Proving Temple's hypothesis for ¹Σg⁺, ³Σu⁺ and ¹Σu⁺ in Be₃¹⁰⁺ (line, R = 0.8 bohr)

Two electrons move in the continuum around fixed nuclei: Be(1), Be(2) and Be(3) lie on a line in that order, with spacing R, where R = 0.8. In atomic units Ĥ = h₁ + h₂ + 1/r₁₂, with h = −∇²/2 − 4/r_Be(1) − 4/r_Be(2) − 4/r_Be(3). Energies omit the nuclear repulsion, 2·16/0.8 + 16/1.6 = 50. The point group is D∞h, of whose rotations about the z axis only multiples of 45° are used to sort the states. In each of the sectors ¹Σg⁺ (totally symmetric), ³Σu⁺ (transforming like z) and ¹Σu⁺, the levels are E₀ ≤ E₁ ≤ …, with each multiplet counted once. How much repulsion must a bound on E₁ keep for Temple's inequality to bound E₀?

Bounds are rounded outwards (lower ones and ρ down, upper ones up). Gaps and widths come from the printed numbers, and the gaps are rounded up.

For a normalized ψ of K symmetrized correlated Gaussians, λ = ⟨Ĥ⟩ is an upper bound and r = (Ĥ − λ)ψ is the residual. If λ < ρ ≤ E₁, then (Ĥ − E₀)(Ĥ − ρ) ≥ 0, which gives Temple's E₀ ≥ λ − ‖r‖²/(ρ − λ). Even with half its kinetic energy, h is certified to stay above −29. So with T the electrons' kinetic energy and any s > 0, Ĥ + c ≥ (T + s)/2 for c = 58 + s/2. Dividing the product by Ĥ + c discounts the residual's short wavelengths, and gives the weighted bound E₀ ≥ λ − μ(ρ + c)/(ρ − λ) for a certified μ ≥ 2⟨r|(T + s)⁻¹|r⟩. Both norms are rounded up far enough to cover the rounding of λ.

The states of h below −4.66 are counted by the eigenvalues above 1 of its Birman–Schwinger kernel. Expanding that in 1518 Sturmians, with a bound on the rest, shows that eigenvalue number 18 is at most 0.968, so there are only 17: 4×σg + 3×σu + 3×πu + πg + δg. Gaussian orbitals |i⟩ approximate those, and 3×σg + πg + 2×σu + δg + 2×πu more, marked °, allow for correlation. Bounds on their residuals prove h ≥ Σ eᵢ|i⟩⟨i| − 4.66(1 − P), where P projects on all 30. These are the main ones used below, with their radius about the centre of charge, their mean inverse distance from each kind of centre (which shows where they sit) and their e:

orbital | √⟨r²⟩ | ⟨1/r_Be(1)⟩ | ⟨1/r_Be(2)⟩ | e
1σg | 0.503 | 1.49 | 3.55 | −18.443
1σu | 0.831 | 2.37 | 1.37 | −15.585
2σg | 0.825 | 2.26 | 2.13 | −13.848
2σu | 1.2 | 1.20 | 1.29 | −6.958
3σu | 1.4 | 1.12 | 0.90 | −6.075
4σg | 1.6 | 0.89 | 0.96 | −5.860
4σu° | 1.2 | 1.17 | 1.59 | −3.403
5σu° | 1.3 | 2.33 | 1.04 | −2.248
6σg° | 1.3 | 1.36 | 2.66 | −2.209

Without repulsion a configuration has its bare energy, the sum of its e. A state with an electron outside P is only known to lie above −18.443 − 4.66 = −23.103, a ceiling on every bound from these orbitals. Bazley's projection restores part of the repulsion: by Cauchy–Schwarz, 1/r₁₂ is at least the operator that is (Q r₁₂ Q)⁻¹ on a set Q of configurations and 0 elsewhere, so that replacement lowers every level. A bound is set either by an eigenvalue of the matrix inside Q or by something left outside. Q starts from the lowest two configurations. Each later step adds the lowest one outside if that holds the bound down, and otherwise the one that gains most at that step. The first few give a certificate: with their bare energies D on a diagonal and a rounded matrix M ≥ Q r₁₂ Q, completing squares in D + M⁻¹ − x leaves as many negative ones as there are eigenvalues below x. That is done with the exact M⁻¹ and shown rounded, without terms under 0.0005, and rounding M and x can leave it a little below the table's row for the same configurations. The conclusions use each table's last row, and not these short certificates. Each table also shows how far below λ the two bounds on E₀ fall with that ρ, rounded up.

¹Σg⁺ has 7·8/2 (σg⊗σg) + 5·6/2 (σu⊗σu) + 5·6/2 (πu⊗πu) + 2·3/2 (πg⊗πg) + 2·3/2 (δg⊗δg) = 64 configurations. With K = 256 (39 s), λ = −34.8758756, ‖r‖² = 1.39, s = 10, c = 63 and μ = 6.90×10⁻⁶.

added to Q | its bare energy | ρ set by | ρ | ρ − λ | Temple gap | weighted gap
nothing |  | 1σg 2σg | −32.30 | 2.5758756 | 0.540 | 0.0000823
(1σg)² | −18.443 − 18.443 = −36.886 | 1σg 2σg | −32.30 | 2.5758756 | 0.540 | 0.0000823
1σg 2σg | −18.443 − 13.848 = −32.291 | (1σu)² | −31.17 | 3.7058756 | 0.376 | 0.0000593
(1σu)² | −15.585 − 15.585 = −31.170 | Q's matrix | −30.96 | 3.9158756 | 0.355 | 0.0000565
(2σg)² | −13.848 − 13.848 = −27.696 | Q's matrix | −30.93 | 3.9458756 | 0.353 | 0.0000561
1σg 4σg | −18.443 − 5.860 = −24.303 | Q's matrix | −30.90 | 3.9758756 | 0.350 | 0.0000558
1σg 6σg° | −18.443 − 2.209 = −20.652 | Q's matrix | −30.86 | 4.0158756 | 0.347 | 0.0000553
all 64 |  | Q's matrix | −30.75 | 4.1258756 | 0.337 | 0.0000540

Dropping the repulsion already gives ρ > λ. For the first three, with x = −30.962:

rows of M | rows of M⁻¹, to four decimals | diagonal of D + M⁻¹ − x
0.635  −0.212  0.156 | 1.7379  0.3886  −0.1358 | −4.1861
−0.212  0.829  −0.341 | 0.3886  1.4853  0.4367 | 0.1563
0.156  −0.341  1.021 | −0.1358  0.4367  1.1460 | 0.9380

The quadratic form is about −4.186(v₁ − 0.093v₂ + 0.032v₃)² + 0.942(v₃ + 0.450v₂)² + 0.0015v₂². Outside Q nothing is below (2σg)² at −27.696, so E₁ ≥ −30.962, against the table's −30.96.

³Σu⁺ has 7·5 (σg⊗σu) + 5·2 (πu⊗πg) = 45 configurations. With K = 256 (37 s), λ = −32.9502453, ‖r‖² = 1.23, s = 10, c = 63 and μ = 5.77×10⁻⁶.

added to Q | its bare energy | ρ set by | ρ | ρ − λ | Temple gap | weighted gap
nothing |  | 1σu 2σg | −29.433 | 3.5172453 | 0.350 | 0.0000551
1σg 1σu | −18.443 − 15.585 = −34.028 | 1σu 2σg | −29.433 | 3.5172453 | 0.350 | 0.0000551
1σu 2σg | −15.585 − 13.848 = −29.433 | Q's matrix | −28.660 | 4.2902453 | 0.287 | 0.0000462
2σg 2σu | −13.848 − 6.958 = −20.806 | Q's matrix | −28.617 | 4.3332453 | 0.284 | 0.0000458
2σg 4σu° | −13.848 − 3.403 = −17.251 | Q's matrix | −28.598 | 4.3522453 | 0.283 | 0.0000457
1σu 4σg | −15.585 − 5.860 = −21.445 | Q's matrix | −28.595 | 4.3552453 | 0.283 | 0.0000456
2σg 3σu | −13.848 − 6.075 = −19.923 | Q's matrix | −28.593 | 4.3572453 | 0.283 | 0.0000456
all 45 |  | Q's matrix | −28.574 | 4.3762453 | 0.282 | 0.0000454

Dropping the repulsion already gives ρ > λ. For the first three, with x = −28.619:

rows of M | rows of M⁻¹, to four decimals | diagonal of D + M⁻¹ − x
1.053  −0.310  −0.067 | 1.0295  0.2490  0.1033 | −4.3795
−0.310  1.406  −0.299 | 0.2490  0.8056  0.1856 | −0.0084
−0.067  −0.299  1.388 | 0.1033  0.1856  0.7654 | 8.5784

The quadratic form is about 8.578(v₃ + 0.012v₁ + 0.022v₂)² − 4.381(v₁ − 0.056v₂)² + 0.0015v₂². Outside Q nothing is below 1σg 2σu at −25.401, so E₁ ≥ −28.619, against the table's −28.617.

¹Σu⁺ has 7·5 (σg⊗σu) + 5·2 (πu⊗πg) = 45 configurations. With K = 256 (35 s), λ = −32.3830590, ‖r‖² = 1.38, s = 10, c = 63 and μ = 5.74×10⁻⁶.

added to Q | its bare energy | ρ set by | ρ | ρ − λ | Temple gap | weighted gap
nothing |  | 1σu 2σg | −29.433 | 2.9500590 | 0.468 | 0.0000654
1σg 1σu | −18.443 − 15.585 = −34.028 | 1σu 2σg | −29.433 | 2.9500590 | 0.468 | 0.0000654
1σu 2σg | −15.585 − 13.848 = −29.433 | Q's matrix | −27.721 | 4.6620590 | 0.297 | 0.0000435
2σg 3σu | −13.848 − 6.075 = −19.923 | Q's matrix | −27.692 | 4.6910590 | 0.295 | 0.0000433
1σu 4σg | −15.585 − 5.860 = −21.445 | Q's matrix | −27.664 | 4.7190590 | 0.293 | 0.0000430
2σg 5σu° | −13.848 − 2.248 = −16.096 | Q's matrix | −27.634 | 4.7490590 | 0.291 | 0.0000428
1σu 6σg° | −15.585 − 2.209 = −17.794 | Q's matrix | −27.608 | 4.7750590 | 0.290 | 0.0000426
all 45 |  | Q's matrix | −27.405 | 4.9780590 | 0.278 | 0.0000411

Dropping the repulsion already gives ρ > λ. For the first three, with x = −27.696:

rows of M | rows of M⁻¹, to four decimals | diagonal of D + M⁻¹ − x
0.741  −0.172  −0.008 | 1.4424  0.3980  0.0414 | −4.8896
−0.172  0.636  −0.122 | 0.3980  1.7079  0.1456 | −0.0291
−0.008  −0.122  1.453 | 0.0414  0.1456  0.7007 | 8.4737

The quadratic form is about 8.474(v₃ + 0.005v₁ + 0.017v₂)² − 4.890(v₁ − 0.081v₂)² + 0.0007v₂². Outside Q nothing is below 1σg 2σu at −25.401, so E₁ ≥ −27.696, against the table's −27.692.

Below, E₀ is enclosed by λ and the smallest gap. Separate Ritz calculations bound E₁ from above. The width of E₀'s enclosure is given relative to the ionization energy (the ion's ground energy, from a separate trial function, less this level's upper bound: −18.437 + 34.875 = 16.438 for ¹Σg⁺, −18.437 + 32.950 = 14.513 for ³Σu⁺, −18.437 + 32.383 = 13.946 for ¹Σu⁺).

sector | leading configurations of E₀ → E₁ (uncertified) | E₀ | width | E₁ | E₁ − E₀
¹Σg⁺ | (1σg)² (97%) → 1σg 2σg (72%) | [−34.8759296, −34.8758756] | 0.00033% | [−30.75, −30.611] | [4.125, 4.265]
³Σu⁺ | 1σg 1σu (over 99%) → 1σu 2σg (over 99%) | [−32.9502907, −32.9502453] | 0.00031% | [−28.574, −28.548] | [4.376, 4.403]
¹Σu⁺ | 1σg 1σu (98%) → 1σu 2σg (97%) | [−32.3831001, −32.3830590] | 0.00029% | [−27.405, −27.179] | [4.978, 5.205]

The lowest triplet is ³Σu⁺, as the same methods give ³Σg⁺ ≥ −31.114, ³Πu ≥ −26.851, ³Πg ≥ −24.818 and at least −23.521 in every other sector.